Is the CCSD density matrix that of any state? BNO₃ with N–O2 at 2.4 Å, (10e, 9o)

The model geometry is planar C2v, with these bond lengths in Å: B–O1 1.18; B–N 1.50; N–O2, N–O3 1.21. Angles: O1–B–N 180°, O2–N–B 117°. From there N–O2 is set to 2.4 Å, the pieces moving rigidly. H is the Coulomb Hamiltonian of 10 electrons in the 9 natural orbitals of a ¹A′ CASSCF/cc-pVDZ solution, with 13 inner orbitals (13 a′) kept full. This finite model is defined by its integrals in double precision, and its lower bounds say nothing about the continuum.

Orbitals (Cs labels; main atomic weights):
1 (a″): π(N–O3); O3 2p 68%, N 2p 31%
2 (a″): π(B–O1); O1 2p 74%, B 2p 25%
3 (a′): in-plane π(B–O1); O1 2p 75%, B 2p 23%
4 (a′): σ(N–O2); O2 2p 52%, O3 2p 36%
5 (a″): π(N–O2); O2 2p 51%, N 2p 29%
6 (a″): π*(N–O); O2 2p 48%, N 2p 32%
7 (a′): σ*(N–O2); O2 2p 47%, O3 2p 31%
8 (a′): in-plane π*(B–O1); B 2p 64%, O1 2p 22%, non-valence 12%
9 (a″): π*(B–O1, B–N); B 2p 61%, O1 2p 20%, non-valence 13%

The determinant Φ with occupations |222220000⟩ lies at −303.1773 hartree. E is H's lowest singlet eigenvalue, in millihartree (mEh) from there, and −E will be called the correlation energy. Which positivity conditions do the CCSD moments break, and does that take the CCSD energy below E?

Energy bounds are rounded outwards (lower ones down, upper ones up), and the Hartree–Fock, MP2, CCSD and CCSD(T) energies towards E. The bounds' gaps, and the percentages that follow, come from the printed numbers.

⟨H⟩ is linear in the one- and two-electron density matrices (the moments), so its minimum under conditions that every state obeys is a lower bound, here certified in interval arithmetic. The minimizing moments are called the optimum. With annihilators a, occupations n = a†a and their total N, ⟨B†B⟩ ≥ 0 for any linear combination B of monomials aa (D), a†a† (Q) or a†a (G). For aaa (T1) or a†aa (T2), the three-electron terms cancel in ⟨B†B + BB†⟩ ≥ 0. The moments are spin-invariant, and obey the sum rules ⟨X(N − 10)⟩ = ⟨XS_z⟩ = 0 for X = 1 or a†a.

Full CI (2,676 ¹A′ functions) gives a state Ψ with the leading weights |222220000⟩ 0.288, |222202000⟩ 0.209, |222111100⟩ 0.198, |222020200⟩ 0.139, |222002200⟩ 0.124, |211220011⟩ 0.0047. Ψ proves E ≤ −505.468 and is numerically exact, so a lower bound's gap to that is its own slack. MP2, CCSD (iterated from the CISD amplitudes) and CCSD(T) are floating-point values for the same H, on the restricted Hartree–Fock solution that Φ relaxes to. Its HOMO–LUMO gap is 0.49 hartree. In mEh from Φ, it lies at −299.175, MP2 at −388.518, CCSD at −494.079 and CCSD(T) at −514.829. Counted from Hartree–Fock, as is usual, the correlation energy would be only 206.293 mEh, and the shares of −E below would be 2.5 times as large.

The CCSD moments are symmetrized matrix elements between its left (Λ) and right states. They obey the sum rules and give its energy, but since the two states differ, squares need not be positive. Like the optima, they are uncertified. In this selection, n with no arrow counts both spins, and S is an orbital's spin.
rounded mean of | Ψ | CCSD | DQG+T1+T2 | DQG
n₁ | 1.998 | 1.988 | 1.993 | 1.954
n₂ | 1.960 | 1.962 | 1.958 | 1.948
n₃ | 1.959 | 1.962 | 1.957 | 1.949
n₄ | 1.244 | 1.361 | 1.256 | 1.354
n₅ | 1.098 | 1.397 | 1.113 | 1.113
n₆ | 0.905 | 0.600 | 0.884 | 0.818
n₇ | 0.757 | 0.656 | 0.756 | 0.771
n₈ | 0.041 | 0.038 | 0.042 | 0.047
n₉ | 0.038 | 0.036 | 0.040 | 0.045
a†₆↑a†₆↓a₅↓a₅↑ | −0.391 | −0.375 | −0.386 | −0.394
a†₇↑a†₇↓a₄↓a₄↑ | −0.376 | −0.347 | −0.372 | −0.384
a†₈↑a†₈↓a₃↓a₃↑ | −0.104 | −0.103 | −0.105 | −0.113
S₄·S₅ | −0.113 | −0.326 | −0.119 | −0.085
S₆·S₇ | −0.113 | −0.325 | −0.119 | −0.081

An eigenvalue is the least value of a condition's mean square over B with coefficients of norm 1. For the CCSD moments:
condition | eigenvalue | its operator B
D | −0.20 | 0.50 a₆↓a₄↑ + 0.50 a₆↑a₄↓ + 0.48 a₇↓a₅↑ + 0.48 a₇↑a₅↓ + …
Q | −0.20 | 0.50 a†₅↑a†₇↓ + 0.50 a†₅↓a†₇↑ + 0.48 a†₄↑a†₆↓ + 0.48 a†₄↓a†₆↑ + …
G | −0.45 | 0.52 a†₇↑a₆↓ + 0.49 a†₆↑a₇↓ + 0.49 a†₅↑a₄↓ + 0.48 a†₄↑a₅↓ + …
T1 | −0.43 | 0.63 a₆↓a₆↑a₄↑ + 0.48 a₇↑a₆↑a₅↓ + 0.32 a₇↑a₅↓a₅↑ − 0.26 a₇↑a₆↓a₅↑ − 0.24 a₇↓a₇↑a₄↑ + …
T2 | −0.73 | 0.48 a†₅↓a₆↓a₄↑ + 0.27 a†₇↓a₆↓a₆↑ − 0.26 a†₆↓a₇↑a₅↓ + 0.25 n₄↑a₇↑ + 0.25 a†₅↑a₆↑a₄↑ + …

CCSD violates D, for example on orbitals 4 [σ(N–O2)], 5 [π(N–O2)], 6 [π*(N–O)] and 7 [σ*(N–O2)]. Take B₁ = a₇↑a₅↓ and B₂ = a₆↓a₄↑.
rounded mean of | Ψ | CCSD
B₁†B₁ = n₅↓n₇↑ | 0.228 | −0.002
B₂†B₂ = n₄↑n₆↓ | 0.301 | −0.024
B₁†B₂ = a†₅↓a†₇↑a₆↓a₄↑ | 0.099 | −0.170
The last column's −0.024 for B₂ is already impossible, and the cross term makes it worse. For B = B₁ + B₂, ⟨B†B⟩ = −0.002 − 0.024 − 2×0.170 = −0.366, against 0.727 in Ψ.

CCSD violates Q, for example on orbitals 4 [σ(N–O2)], 5 [π(N–O2)], 6 [π*(N–O)] and 7 [σ*(N–O2)]. Take B₁ = a†₄↑a†₆↓ and B₂ = a†₅↓a†₇↑.
rounded mean of | Ψ | CCSD
B₁†B₁ = (1−n₄↑)(1−n₆↓) = 1 − n₄↑ − n₆↓ + n₄↑n₆↓ | 0.227 | −0.005
B₂†B₂ = (1−n₅↓)(1−n₇↑) = 1 − n₅↓ − n₇↑ + n₅↓n₇↑ | 0.300 | −0.028
B₁†B₂ = a₆↓a₄↑a†₅↓a†₇↑ = a†₅↓a†₇↑a₆↓a₄↑ | 0.099 | −0.170
The last column's −0.028 for B₂ is already impossible, and the cross term makes it worse. For B = B₁ + B₂, ⟨B†B⟩ = −0.005 − 0.028 − 2×0.170 = −0.373, against 0.725 in Ψ.

CCSD violates G, for example on orbitals 6 [π*(N–O)] and 7 [σ*(N–O2)]. For B = a†₇↑a₆↓, B†B = n₆↓(1−n₇↑) = n₆↓ − n₆↓n₇↑ has the mean 0.233 in Ψ, but −0.088 in CCSD.

CCSD violates T1, for example on orbitals 4 [σ(N–O2)], 5 [π(N–O2)], 6 [π*(N–O)] and 7 [σ*(N–O2)]. Take B₁ = a₇↓a₆↑a₄↑ and B₂ = a₇↓a₇↑a₅↑ (braces are anticommutators).
rounded mean of | Ψ | CCSD
{B₁†, B₁} = n₄↑n₆↑n₇↓ + (1−n₄↑)(1−n₆↑)(1−n₇↓) = 1 − n₄↑ − n₆↑ − n₇↓ + n₄↑n₆↑ + n₄↑n₇↓ + n₆↑n₇↓ | 0.042 | 0.186
{B₂†, B₂} = n₅↑n₇↑n₇↓ + (1−n₅↑)(1−n₇↑)(1−n₇↓) | 0.362 | −0.061
{B₁†, B₂} = [n₇↓ + (1−n₇↓)]a†₄↑a†₆↑a₇↑a₅↑ = a†₄↑a†₆↑a₇↑a₅↑ | −0.122 | −0.247
The last column's −0.061 for B₂ is already impossible, and the cross term makes it worse. For B = B₁ + B₂, ⟨B†B + BB†⟩ = 0.186 − 0.061 − 2×0.247 = −0.369, against 0.160 in Ψ.

CCSD violates T2, for example on orbitals 4 [σ(N–O2)], 5 [π(N–O2)], 6 [π*(N–O)] and 7 [σ*(N–O2)]. Take B₁ = a†₄↓a₅↓a₅↑ and B₂ = a†₇↓a₆↑a₅↓.
rounded mean of | Ψ | CCSD
{B₁†, B₁} = (1−n₄↓)n₅↑n₅↓ + n₄↓(1−n₅↑)(1−n₅↓) = n₄↓ − n₄↓n₅↑ − n₄↓n₅↓ + n₅↑n₅↓ | 0.362 | −0.058
{B₂†, B₂} = n₅↓n₆↑(1−n₇↓) + (1−n₅↓)(1−n₆↑)n₇↓ | 0.029 | −0.070
{B₁†, B₂} = −[n₅↓ + (1−n₅↓)]a†₅↑a†₇↓a₆↑a₄↓ = −a†₅↑a†₇↓a₆↑a₄↓ | −0.099 | 0.170
The last column's −0.070 for B₂ is already impossible, and the cross term makes it worse. For B = B₁ − B₂, ⟨B†B + BB†⟩ = −0.058 − 0.070 − 2×0.170 = −0.468, against 0.589 in Ψ.

The lower bounds L are:
conditions | L | gap over −E | seconds
DQ | −2586.992 | 412% | 0.4
DQG | −520.340 | 2.9% | 0.5
DQG+T1 | −511.528 | 1.2% | 1.2
DQG+T1+T2 | −506.888 | 0.28% | 19
Each comes with an identity ⟨H⟩ − L = a sum of squares, which holds for any moments that obey the sum rules. Split by condition, the certificates found give, in mEh:
certificate | moments | D | Q | G | T1 | T2 | rounding | ⟨H⟩ − L
DQ | Ψ | 351.124 | 1730.398 | – | – | – | 0.002 | 2081.524
DQ | CCSD | 343.298 | 1749.614 | – | – | – | 0.001 | 2092.913
DQG | Ψ | 1.017 | 2.730 | 11.124 | – | – | 0.001 | 14.872
DQG | CCSD | 2.337 | 4.181 | 19.743 | – | – | 0.000 | 26.261
DQG+T1 | Ψ | 0.315 | 0.491 | 3.109 | 2.143 | – | 0.002 | 6.060
DQG+T1 | CCSD | 0.319 | −0.651 | 15.158 | 2.622 | – | 0.001 | 17.449
DQG+T1+T2 | Ψ | 0.000 | 0.055 | 0.398 | 0.142 | 0.823 | 0.002 | 1.420
DQG+T1+T2 | CCSD | 0.000 | 0.184 | 1.463 | 2.715 | 8.446 | 0.001 | 12.809

CCSD is at least 11.389 mEh above E (about 2.3% of −E), although no state has its moments. DQG+T1 already shows that CCSD(T) is below E, and DQG+T1+T2 puts it at least 7.941 mEh below (about 1.6% of −E). MP2 is at least 116.950 mEh above E (about 23% of −E).